The anatomy of a DQG certificate for cyclic B₃H₃, (8e, 11o)

The model geometry is planar C2v, with these bond lengths in Å: B1–B2, B1–B3 1.54; B2–B3 1.92; B1–H1 1.20; B2–H2, B3–H3 1.19. Angle: H2–B2–B1 169°. H is the Coulomb Hamiltonian of 8 electrons in the 11 natural orbitals of a ¹A₁ CASSCF/def2-SVP solution, with 5 inner orbitals (3 a₁, 1 b₁, 1 b₂) kept full. This finite model is defined by its integrals in double precision, and its lower bounds say nothing about the continuum.

Orbitals (C2v labels; main atomic weights; outer means beyond the valence shells):
1 (a₁): σ(B–B, B–H); B1 2p 37%, B2/B3 2s 34%
2 (a₁): σ(B2–H2, B3–H3); B2/B3 2p 47%, H2/H3 1s 39%
3 (b₂): σ(B2–H2, B3–H3); H2/H3 1s 49%, B2/B3 2p 30%
4 (b₂): σ(B1–B2, B1–B3); B1 2p 48%, B2/B3 2p 29%
5 (a₁): σ(B2–B3); B2/B3 2p 76%, non-valence 13%
6 (a₁): σ*(B2–H2, B3–H3); H2/H3 1s 50%, B2/B3 2s 31%
7 (b₂): σ*(B2–H2, B3–H3); H2/H3 1s 50%, B2/B3 2p 26%
8 (b₂): σ*(B–B); B2/B3 2s 31%, B2/B3 2p 30%, B1 2p 27%, non-valence 11%
9 (a₂): partly outer
10 (a₁): σ*(B1–B2, B1–B3); B1 2s 45%, B2/B3 2p 15%, non-valence 17%
11 (b₁): outer

The determinant Φ with occupations |22220000000⟩ lies at −75.5846 hartree. E is H's lowest singlet eigenvalue, in millihartree (mEh) from there, and −E will be called the correlation energy. Which spin and symmetry blocks of the D, Q and G conditions carry the lower bound, and which squares hold its slack?

Energy bounds are rounded outwards (lower ones down, upper ones up). The gaps and percentages that follow come from the printed numbers, except the channels' shares in Φ and Ψ, which are rounded to add up to 100%.

⟨H⟩ is linear in the one- and two-electron density matrices (the moments), so its minimum under conditions that every state obeys is a lower bound, here certified in interval arithmetic. The minimizing moments are called the optimum. With annihilators a, occupations n = a†a and their total N, ⟨B†B⟩ ≥ 0 for any linear combination B of monomials aa (D), a†a† (Q) or a†a (G). The moments are spin-invariant, and obey the sum rules ⟨X(N − 8)⟩ = ⟨XS_z⟩ = 0 for X = 1 or a†a. So the 8 electrons form 10 singlet and 18 triplet pairs, and the 14 holes 28 and 63. The singlet operators are P(p,q) = (a_p↑a_q↓ + a_q↑a_p↓)/√2, P(p,p) = a_p↑a_p↓ and C(p,q) = (a†_p↑a_q↑ + a†_p↓a_q↓)/√2, and the triplets are represented by R(p,q) = a_p↑a_q↑ and M(p,q) = a†_p↑a_q↓. Each condition thus splits into a singlet and a triplet channel, which are matrices with a row for each operator.

Full CI (8,472 ¹A₁ functions) gives a state Ψ with the leading weights |22220000000⟩ 0.943, |22202000000⟩ 0.020, |21120110000⟩ 0.0066, |12211001000⟩ 0.0037, |21120000101⟩ 0.0023, |22020200000⟩ 0.0019 and occupations 1.984, 1.977, 1.977, 1.946, 0.052, 0.018, 0.016, 0.012, 0.006, 0.006, 0.005. Ψ proves E ≤ −79.30 and is numerically exact, so a lower bound's gap to that is its own slack. DQG gives E ≥ −88.38 in 1 s, a gap of 9.08 mEh, or 11% of the correlation energy.

The multipliers found write H − L = Σ w B†B, with L the bound and w ≥ 0 in mEh, up to the sum rules and the spin average. So in Φ the squares add up to −L = 88.38 mEh. These are the largest, with the leading terms of each normalized B (all such details are uncertified).
block | terms of B that annihilate Φ | its other terms | w | ⟨B†B⟩ in Φ | product
G singlet B₂ | 0.59 C(2,7) − 0.58 C(3,6) − 0.30 C(1,8) + … | −0.08 C(5,4) − 0.06 C(6,3) + 0.06 C(7,2) − 0.04 C(8,1) + 0.02 C(10,4) + … | 876 | 0.016 | 14.0
G singlet A₁ | 0.65 C(1,10) − 0.44 C(4,8) − 0.41 C(2,10) + … | 0.10 C(4,4) − 0.09 C(3,3) + 0.07 C(1,1) − 0.07 C(2,2) − 0.06 C(8,4) + … | 859 | 0.012 | 10.3
G singlet A₁ | 0.51 C(2,6) − 0.50 C(3,7) − 0.22 C(8,8) + … | 0.22 C(3,3) − 0.20 C(1,1) − 0.17 C(4,4) + 0.15 C(2,2) + 0.05 C(6,2) + … | 1046 | 0.0064 | 6.69
Q singlet A₁ | 0.70 P†(1,1) + 0.55 P†(4,4) − 0.27 P†(1,2) + … | 0.12 P†(5,5) + 0.06 P†(8,8) + 0.04 P†(10,10) + 0.03 P†(6,6) + 0.02 P†(6,10) + … | 303 | 0.022 | 6.67
That is 43% of the sum.

In Ψ they add up to the gap, and the bound would be exact if every B annihilated Ψ. These are the largest there.
block | terms of B that annihilate Φ | its other terms | w | ⟨B†B⟩ in Ψ | product
G singlet B₂ | 0.39 C(6,7) − 0.36 C(3,2) + 0.36 C(7,6) + … | 0.05 C(5,4) + 0.02 C(8,1) − 0.01 C(8,2) − 0.01 C(7,2) + … | 1457 | 0.00028 | 0.408
G singlet A₁ | 0.70 C(4,8) + 0.29 C(1,6) − 0.28 C(5,10) + … | −0.16 C(1,1) + 0.11 C(4,4) + 0.04 C(6,1) + 0.03 C(7,4) + 0.03 C(2,2) + … | 132 | 0.0026 | 0.343
G singlet A₁ | 0.51 C(2,6) − 0.50 C(3,7) − 0.22 C(8,8) + … | 0.22 C(3,3) − 0.20 C(1,1) − 0.17 C(4,4) + 0.15 C(2,2) + 0.05 C(6,2) + … | 1046 | 0.00031 | 0.324
G singlet A₁ | 0.86 C(1,5) − 0.23 C(1,10) + 0.21 C(2,10) + … | 0.12 C(4,4) + 0.05 C(5,1) − 0.05 C(3,3) − 0.04 C(8,4) − 0.04 C(1,1) + … | 186 | 0.0017 | 0.316
That is 15% of the sum.

Each channel's share of those two sums, over all its squares before rounding, and the bound without it:
channel | rows | in Φ | in Ψ | E ≥ without it | factor on the gap
D singlet | 66 | 17% | 12% | −95.24 | ×1.76
D triplet | 55 | < 1% | 12% | −91.28 | ×1.32
Q singlet | 66 | 14% | 9% | −91.34 | ×1.33
Q triplet | 55 | < 1% | < 1% | −88.38 | ×1.00
G singlet | 121 | 56% | 45% | −252.7 | ×19.1
G triplet | 121 | 13% | 22% | −97.79 | ×2.04

Without the G singlet, the optimum violates G, for example on orbitals 1 [σ(B–B, B–H)], 4 [σ(B1–B2, B1–B3)], 5 [σ(B2–B3)] and 8 [σ*(B–B)]. Take B₁ = a†₅↑a₄↑, B₂ = a†₄↓a₅↓ and B₃ = a†₁↑a₈↑.
rounded mean of | Ψ | optimum
B₁†B₁ = n₄↑(1−n₅↑) = n₄↑ − n₄↑n₅↑ | 0.970 | 0.889
B₂†B₂ = (1−n₄↓)n₅↓ = n₅↓ − n₄↓n₅↓ | 0.023 | 0.062
B₃†B₃ = (1−n₁↑)n₈↑ = n₈↑ − n₁↑n₈↑ | 0.003 | 0.041
B₁†B₂ = a†₄↑a₅↑a†₄↓a₅↓ = a†₄↑a†₄↓a₅↓a₅↑ | −0.140 | −0.201
B₁†B₃ = a†₄↑a₅↑a†₁↑a₈↑ = −a†₁↑a†₄↑a₈↑a₅↑ | −0.035 | −0.196
B₂†B₃ = a†₅↓a₄↓a†₁↑a₈↑ = −a†₁↑a†₅↓a₈↑a₄↓ | 0.006 | −0.003
For B = B₁ + 2B₂ + 2B₃, the last column gives ⟨B†B⟩ = 0.889 + 4×0.062 + 4×0.041 − 4×0.201 − 4×0.196 − 8×0.003 = −0.311, against 0.422 in Ψ.

Without the G triplet, the optimum violates G, for example on orbitals 2, 3 [σ(B2–H2, B3–H3)]. Take B₁ = a†₂↑a₃↓ and B₂ = a†₃↑a₂↓.
rounded mean of | Ψ | optimum
B₁†B₁ = (1−n₂↑)n₃↓ = n₃↓ − n₂↑n₃↓ | 0.007 | 0.001
B₂†B₂ = n₂↓(1−n₃↑) = n₂↓ − n₂↓n₃↑ | 0.007 | 0.001
B₁†B₂ = a†₃↓a₂↑a†₃↑a₂↓ = −a†₃↑a†₃↓a₂↓a₂↑ | −0.005 | −0.006
In the last column the cross term's size exceeds the Cauchy–Schwarz limit √(0.001×0.001) = 0.001. For B = B₁ + B₂, ⟨B†B⟩ = 0.001 + 0.001 − 2×0.006 = −0.010, against 0.004 in Ψ.

Without the D singlet, the optimum violates D, for example on orbitals 4 [σ(B1–B2, B1–B3)], 5 [σ(B2–B3)] and 7 [σ*(B2–H2, B3–H3)]. Take B₁ = a₄↓a₄↑, B₂ = a₅↓a₅↑ and B₃ = a₇↓a₇↑.
rounded mean of | Ψ | optimum
B₁†B₁ = n₄↑n₄↓ | 0.969 | 0.965
B₂†B₂ = n₅↑n₅↓ | 0.023 | 0.022
B₃†B₃ = n₇↑n₇↓ | 0.004 | 0.002
B₁†B₂ = a†₄↑a†₄↓a₅↓a₅↑ | −0.140 | −0.145
B₁†B₃ = a†₄↑a†₄↓a₇↓a₇↑ | −0.006 | −0.040
B₂†B₃ = a†₅↑a†₅↓a₇↓a₇↑ | 0.001 | −0.005
For B = B₁ + 4B₂ + 4B₃, the last column gives ⟨B†B⟩ = 0.965 + 16×0.022 + 16×0.002 − 8×0.145 − 8×0.040 − 32×0.005 = −0.291, against 0.265 in Ψ.

Without the Q singlet, the optimum violates Q, for example on orbitals 2 [σ(B2–H2, B3–H3)], 4 [σ(B1–B2, B1–B3)] and 5 [σ(B2–B3)]. Take B₁ = a†₅↑a†₅↓, B₂ = a†₄↑a†₄↓ and B₃ = a†₂↑a†₂↓.
rounded mean of | Ψ | optimum
B₁†B₁ = (1−n₅↑)(1−n₅↓) = 1 − n₅↑ − n₅↓ + n₅↑n₅↓ | 0.970 | 0.967
B₂†B₂ = (1−n₄↑)(1−n₄↓) = 1 − n₄↑ − n₄↓ + n₄↑n₄↓ | 0.023 | 0.021
B₃†B₃ = (1−n₂↑)(1−n₂↓) = 1 − n₂↑ − n₂↓ + n₂↑n₂↓ | 0.004 | 0.006
B₁†B₂ = a₅↓a₅↑a†₄↑a†₄↓ = a†₄↑a†₄↓a₅↓a₅↑ | −0.140 | −0.146
B₁†B₃ = a₅↓a₅↑a†₂↑a†₂↓ = a†₂↑a†₂↓a₅↓a₅↑ | −0.005 | −0.027
B₂†B₃ = a₄↓a₄↑a†₂↑a†₂↓ = a†₂↑a†₂↓a₄↓a₄↑ | 0.001 | −0.007
For B = B₁ + 5B₂ + 4B₃, the last column gives ⟨B†B⟩ = 0.967 + 25×0.021 + 16×0.006 − 10×0.146 − 8×0.027 − 40×0.007 = −0.368, against 0.209 in Ψ.

Without the D triplet, the optimum violates D, for example on orbitals 1 [σ(B–B, B–H)], 2 [σ(B2–H2, B3–H3)] and 10 [σ*(B1–B2, B1–B3)]. Take B₁ = a₁₀↑a₁↑ and B₂ = a₁₀↑a₂↑.
rounded mean of | Ψ | optimum
B₁†B₁ = n₁↑n₁₀↑ | 0.0012 | 0.0010
B₂†B₂ = n₂↑n₁₀↑ | 0.0021 | 0.0008
B₁†B₂ = n₁₀↑a†₁↑a₂↑ | 0.0009 | 0.0020
In the last column the cross term's size exceeds the Cauchy–Schwarz limit √(0.0010×0.0008) = 0.0009. For B = B₁ − B₂, ⟨B†B⟩ = 0.0010 + 0.0008 − 2×0.0020 = −0.0022, against 0.0015 in Ψ.

Dropping a single symmetry block of G gives these lower bounds, and factors on the gap.
symmetry | rows | singlet | triplet
A₁ | 43 | −165.6 (×9.50) | −93.48 (×1.56)
A₂ | 18 | −89.90 (×1.17) | −88.43 (×1.01)
B₁ | 18 | −91.50 (×1.34) | −88.44 (×1.01)
B₂ | 42 | −197.8 (×13.1) | −93.16 (×1.53)